Two strictly correlated electrons in a nanocrystal of 15 cubes

In continuous space, the density ρ is constant on unit cubes, listed with their lowest corners: A (0,1,0) 0.05, B (1,1,0) 0.1, C (2,1,0) 0.1, D (2,2,0) 0.05, E (2,3,0) 0.05, F (0,0,1) 0.15, G (1,0,1) 0.2, H (2,0,1) 0.2, J (0,1,1) 0.1, K (1,1,1) 0.1, L (1,2,1) 0.05, M (0,0,2) 0.25, P (1,0,2) 0.3, Q (0,1,2) 0.15, R (1,1,2) 0.15. Pairs at distance d repel with w = 1/d. V is the least mean repulsion of any plan, a joint distribution of the 2 positions with density ρ.

Bounds on V are rounded outwards (lower ones down, upper ones up). Gaps come from the printed numbers.

With ∫rρ = (2.7, 2.1, 3.5) and ∫r²ρ = 15.60, the mean d² of a pair is at most 2(15.60 − 23.95/2) = 7.25, which would need a fixed centre of mass. As w is falling and convex in d², V ≥ 0.371.

A plan on cell centres becomes a continuous one, with the same distances, when all particles slide together across their cells. This one gives V ≤ 0.477:
probability | cells | d² | repulsion, rounded
0.05 | AP | 6 | 0.408
0.1 | BP | 5 | 0.447
0.05 | CM | 9 | 0.333
0.05 | CP | 6 | 0.408
0.05 | DP | 9 | 0.333
0.05 | EG | 11 | 0.302
0.15 | FR | 3 | 0.577
0.15 | GQ | 3 | 0.577
0.1 | HJ | 5 | 0.447
0.1 | HM | 5 | 0.447
0.1 | KM | 3 | 0.577
0.05 | LP | 5 | 0.447

For a lower bound, take any plan and round each coordinate up or down at random, independently and without bias, to a mesh of spacing h. That adds a variance of h²/6 on average, so if w″ ≤ κ the repulsion rises by at most κh²/6 for each pair and axis, or κh²/2 in all. Lowering 1/d to (3c² − d²)/(2c³) for d < c makes κ = 2/c³. Whatever the plan, each cell's weight goes equally to its corners, giving node occupations m. So for any potential u on the nodes, the rounded plan costs at least the mesh bound, Σmu + min(repulsion − Σu), minimized over all their configurations. For h = 1 and c = 2.6, with an optimal u rounded:
y = 1, z = 0, x = 0, 1, 2, 3: m = 0.00625, 0.01875, 0.025, 0.0125; u = 0.139, 0.172, 0.155, 0.111
y = 2, z = 0, x = 0, 1, 2, 3: m = 0.00625, 0.01875, 0.03125, 0.01875; u = 0.119, 0.155, 0.14, 0.091
y = 3, z = 0, x = 2, 3: m = 0.0125, 0.0125; u = 0.074, 0.046
y = 4, z = 0, x = 2, 3: m = 0.00625, 0.00625; u = 0.025, 0
y = 0, z = 1, x = 0, 1, 2, 3: m = 0.01875, 0.04375, 0.05, 0.025; u = 0.192, 0.249, 0.229, 0.156
y = 1, z = 1, x = 0, 1, 2, 3: m = 0.0375, 0.0875, 0.0875, 0.0375; u = 0.22, 0.301, 0.273, 0.171
y = 2, z = 1, x = 0, 1, 2, 3: m = 0.01875, 0.05, 0.05, 0.01875; u = 0.168, 0.231, 0.211, 0.14
y = 3, z = 1, x = 1, 2, 3: m = 0.00625, 0.01875, 0.0125; u = 0.123, 0.108, 0.074
y = 4, z = 1, x = 2, 3: m = 0.00625, 0.00625; u = 0.042, 0.025
y = 0, z = 2, x = 0, 1, 2, 3: m = 0.05, 0.1125, 0.0875, 0.025; u = 0.215, 0.285, 0.257, 0.171
y = 1, z = 2, x = 0, 1, 2, 3: m = 0.08125, 0.175, 0.11875, 0.025; u = 0.237, 0.334, 0.306, 0.188
y = 2, z = 2, x = 0, 1, 2: m = 0.03125, 0.06875, 0.0375; u = 0.188, 0.269, 0.231
y = 3, z = 2, x = 1, 2: m = 0.00625, 0.00625; u = 0.14, 0.123
y = 0, z = 3, x = 0, 1, 2: m = 0.03125, 0.06875, 0.0375; u = 0.152, 0.215, 0.194
y = 1, z = 3, x = 0, 1, 2: m = 0.05, 0.10625, 0.05625; u = 0.172, 0.254, 0.225
y = 2, z = 3, x = 0, 1, 2: m = 0.01875, 0.0375, 0.01875; u = 0.152, 0.196, 0.176
Rounded down, Σmu is 0.4590 and the minimum is −0.0928, with particles at (2, 1, 0) and (1, 1, 3).

Finer meshes, with upper bounds from sliding plans across cells of side h (the best of which stands for V in gap/V), give
h | nodes | c | mesh bound | κh²/2, rounded up | V ≥ | V ≤ | gap/V | time
1 | 51 | 2.6 | 0.366 | 0.057 | 0.309 | 0.477 | 40% | 0.03 s
1/2 | 241 | 2.3 | 0.399 | 0.021 | 0.378 | 0.430 | 12% | 0.1 s
1/3 | 661 | 2.2 | 0.4073 | 0.0105 | 0.3968 | 0.4215 | 5.9% | 0.6 s
1/4 | 1401 | 2.2 | 0.4094 | 0.0059 | 0.4035 | 0.4187 | 3.6% | 3 s

Averages over the finest plan (uncertified):
one electron in | its partner's position | distance
A, around (0.5, 1.5, 0.5) | (1.7, 0.7, 2.4) | 2.5
B, around (1.5, 1.5, 0.5) | (1.2, 0.6, 2.7) | 2.5
C, around (2.5, 1.5, 0.5) | (0.8, 0.7, 2.4) | 2.8
D, around (2.5, 2.5, 0.5) | (1.1, 0.6, 2.1) | 3.0
E, around (2.5, 3.5, 0.5) | (1.3, 0.8, 1.8) | 3.3
F, around (0.5, 0.5, 1.5) | (2.0, 1.4, 2.1) | 2.3
G, around (1.5, 0.5, 1.5) | (1.1, 2.0, 2.2) | 2.4
H, around (2.5, 0.5, 1.5) | (0.4, 1.1, 2.2) | 2.4
J, around (0.5, 1.5, 1.5) | (2.1, 0.3, 2.2) | 2.3
K, around (1.5, 1.5, 1.5) | (0.9, 0.3, 2.5) | 2.2
L, around (1.5, 2.5, 1.5) | (1.2, 0.2, 2.0) | 2.5
M, around (0.5, 0.5, 2.5) | (2.1, 1.3, 1.1) | 2.5
P, around (1.5, 0.5, 2.5) | (1.2, 1.7, 0.8) | 2.4
Q, around (0.5, 1.5, 2.5) | (2.1, 0.4, 1.4) | 2.3
R, around (1.5, 1.5, 2.5) | (1.0, 0.5, 1.2) | 2.2